Critical couplings of the tail 1/r⁶ with interior 4 − 3r², from Birman–Schwinger traces

In the continuum in three dimensions, H = −∇² − g v(r) (ħ = 1, mass ½), with v(r) = 4 − 3r² for r < 1 and v(r) = 1/r⁶ beyond. Bound states with ℓ = 0 appear at couplings g₁ < g₂ < …. Bound the first two from the sums Tₙ = Σⱼ gⱼ⁻ⁿ, then repeat for ℓ = 1 and for ℓ = 2.

Bounds are rounded outwards (lower ones down, upper ones up). Percentages come from the printed numbers.

At zero energy and r < 1 the radial function is f, with f″ + 2f′/r = −g v f and f(0) = 1, and for r > 1 the decaying radial function is h/r, with h″ = −g v h and h(∞) = 1. They match when the Jost function D(g) = f h + (f′h − f h′), at r = 1, vanishes. In f = Σ(−g)ⁿfₙ and h = Σ(−g)ⁿhₙ, each order multiplies by v and then turns r^p into r^(p+2)/((p + 2)(p + 3)) inside, and r^(−p) into r^(2−p)/((p − 2)(p − 1)) outside. With D = Σ(−g)ⁿdₙ:

f₁ = 2r²/3 − 3r⁴/20 and h₁ = 1/(20r⁴), so at r = 1, f₁ = 31/60, f₁′ = 11/15, h₁′ = −1/5
d₁ = 5/4 + 1/4 = 3/2 = 1.5
f₂ = 2r⁴/15 − 13r⁶/210 + r⁸/160 and h₂ = 1/(1440r⁸), so at r = 1, f₂ = 87/1120, f₂′ = 89/420, h₂′ = −1/180
d₂ = 139/480 + 199/1200 + 1/160 = 277/600 ≈ 0.4616667
f₃ = 4r⁶/315 − 17r⁸/1890 + 59r¹⁰/30800 − r¹²/8320 and h₃ = 1/(224640r¹²), so at r = 1, f₃ = 475597/86486400, f₃′ = 94903/4324320, h₃′ = −1/18720
d₃ = 5533/201600 + 2017/67200 + 323/86400 + 1/17280 = 4631/75600 ≈ 0.06125661
d₄ = 2751503/605404800, d₅ ≈ 0.0002157975

Decimals are shown rounded, and later steps use unrounded values. D is the determinant Π(1 − g/gⱼ) of a positive kernel, so T₁ = d₁, T₂ = d₁T₁ − 2d₂, and so on by Newton's identities:

T₂ = 9/4 − 277/300 = 199/150 ≈ 1.3266667
T₃ = 199/100 − 277/400 + 4631/25200 = 2333/1575 ≈ 1.4812698
T₄ = 2333/1050 − 55123/90000 + 4631/50400 − 2751503/151351200 ≈ 1.6831323
T₅ ≈ 1.9163743

Positivity means Tₙ^(−1/n) < g₁ < Tₙ₋₁/Tₙ. By Bonferroni's inequalities, the first zero of D cut off at order n is a lower bound for odd n and an upper one for even n. A validated node count gives 0.87802711 < g₁ < 0.87802712, and brackets give each printed bound's relative error, from the middle of that interval.

n | Tₙ^(−1/n) | Tₙ₋₁/Tₙ | zero at order n
1 | 0.666 (24%) | none | 0.666 (24%)
2 | 0.8681 (1.1%) | 1.131 (29%) | 0.937 (6.7%)
3 | 0.87724 (0.090%) | 0.896 (2.0%) | 0.8749 (0.36%)
4 | 0.877951 (0.0087%) | 0.8801 (0.24%) | 0.87817 (0.016%)
5 | 0.8780190 (0.00092%) | 0.87829 (0.030%) | 0.8780232 (0.00045%)

Four traces also define a 2×2 Ritz problem, (T₁ − gT₂)(T₃ − gT₄) = (T₂ − gT₃)², or g² − 14.42311g + 11.90509 = 0. Its roots G₁ ≈ 0.87899 and G₂ ≈ 13.544 give g₁ ≤ 0.87899, 2.2 times closer than T₃/T₄, and g₂ ≤ 13.55. Taking G₂⁻⁴ ≈ 0.0000297 out of T₄ raises that trace's bound from 0.8779513 to g₁ ≥ 0.8779551, which removes 5.0% of its error. Taking G₁⁻² ≈ 1.2943 out of T₂ gives g₂ ≥ 5.55, which is 14% below the node count's g₂ ≈ 6.4828.

For ℓ = 1, the divisors are (p + 2)(p + 5) and (p − 2)(p + 1), and D = f h + (f′h − f h′)/3:
f₁ = 2r²/5 − 3r⁴/28 and h₁ = 1/(28r⁴), so at r = 1, f₁ = 41/140, f₁′ = 13/35, h₁′ = −1/7
d₁ = 5/12 + 1/12 = 1/2 = 0.5
f₂ = 2r⁴/35 − 19r⁶/630 + 9r⁸/2464 and h₂ = 1/(2464r⁸), so at r = 1, f₂ = 3397/110880, f₂′ = 71/924, h₂′ = −1/308
d₂ = 9/160 + 113/3920 + 1/672 = 509/5880 ≈ 0.08656463
f₃ = 4r⁶/945 − 23r⁸/6930 + 971r¹⁰/1201200 − 3r¹²/49280 and h₃ = 1/(443520r¹²), so at r = 1, f₃ = 143687/86486400, f₃′ = 1787/288288, h₃′ = −1/36960
d₃ = 24799/6652800 + 32299/9313920 + 503/1034880 + 1/88704 = 1357/176400 ≈ 0.007692744
d₄ = 103143/246646400
T₂ = 1/4 − 509/2940 = 113/1470 ≈ 0.07687075
T₃ = 113/2940 − 509/11760 + 1357/58800 = 67/3675 ≈ 0.01823129
T₄ = 67/7350 − 57517/8643600 + 1357/352800 − 103143/61661600 ≈ 0.004635004
Then g² − 38.30245g + 134.0738 = 0, so 3.8326 ≤ g₁ ≤ 3.897 and, from T₂, 9.5 ≤ g₂ ≤ 34.5.

For ℓ = 2, the divisors are (p + 2)(p + 7) and (p − 2)(p + 3), and D = f h + (f′h − f h′)/5:
f₁ = 2r²/7 − r⁴/12 and h₁ = 1/(36r⁴), so at r = 1, f₁ = 17/84, f₁′ = 5/21, h₁′ = −1/9
d₁ = 1/4 + 1/20 = 3/10 = 0.3
f₂ = 2r⁴/63 − 25r⁶/1386 + r⁸/416 and h₂ = 1/(3744r⁸), so at r = 1, f₂ = 4645/288288, f₂′ = 1369/36036, h₂′ = −1/468
d₂ = 239/10080 + 173/15120 + 1/1440 = 271/7560 ≈ 0.03584656
f₃ = 4r⁶/2079 − 29r⁸/18018 + 1531r¹⁰/3603600 − r¹²/28288 and h₃ = 1/(763776r¹²), so at r = 1, f₃ = 79621/113097600, f₃′ = 61073/24504480, h₃′ = −1/63648
d₃ = 103997/86486400 + 52757/51891840 + 241/1572480 + 1/224640 = 77087/32432400 ≈ 0.002376852
d₄ ≈ 0.0001013407
T₂ = 9/100 − 271/3780 = 173/9450 ≈ 0.01830688
T₃ = 173/31500 − 271/25200 + 77087/10810800 = 6313/3378375 ≈ 0.001868650
T₄ ≈ 0.00056059496 − 0.00065623863 + 0.00071305546 − 0.00040536267 ≈ 0.0002120491
Then g² − 75.37863g + 577.9292 = 0, so 8.287 ≤ g₁ ≤ 8.67 and, from T₃, 14.4 ≤ g₂ ≤ 66.8.

In these two cases node counts give g₁ ≈ 3.8417 and 8.3559, and g₂ ≈ 12.484 and 20.037, so g₂/g₁ goes from 7.38 to 3.25 and 2.40. Bargmann's 1/T₁ now falls short of g₁ by 48% and 60%, and T₂^(−1/2) by 6.1% and 12%. These intervals don't order the second ℓ = 0 level and the first ℓ = 2 level, which the node count puts at g ≈ 6.4828 and 8.3559.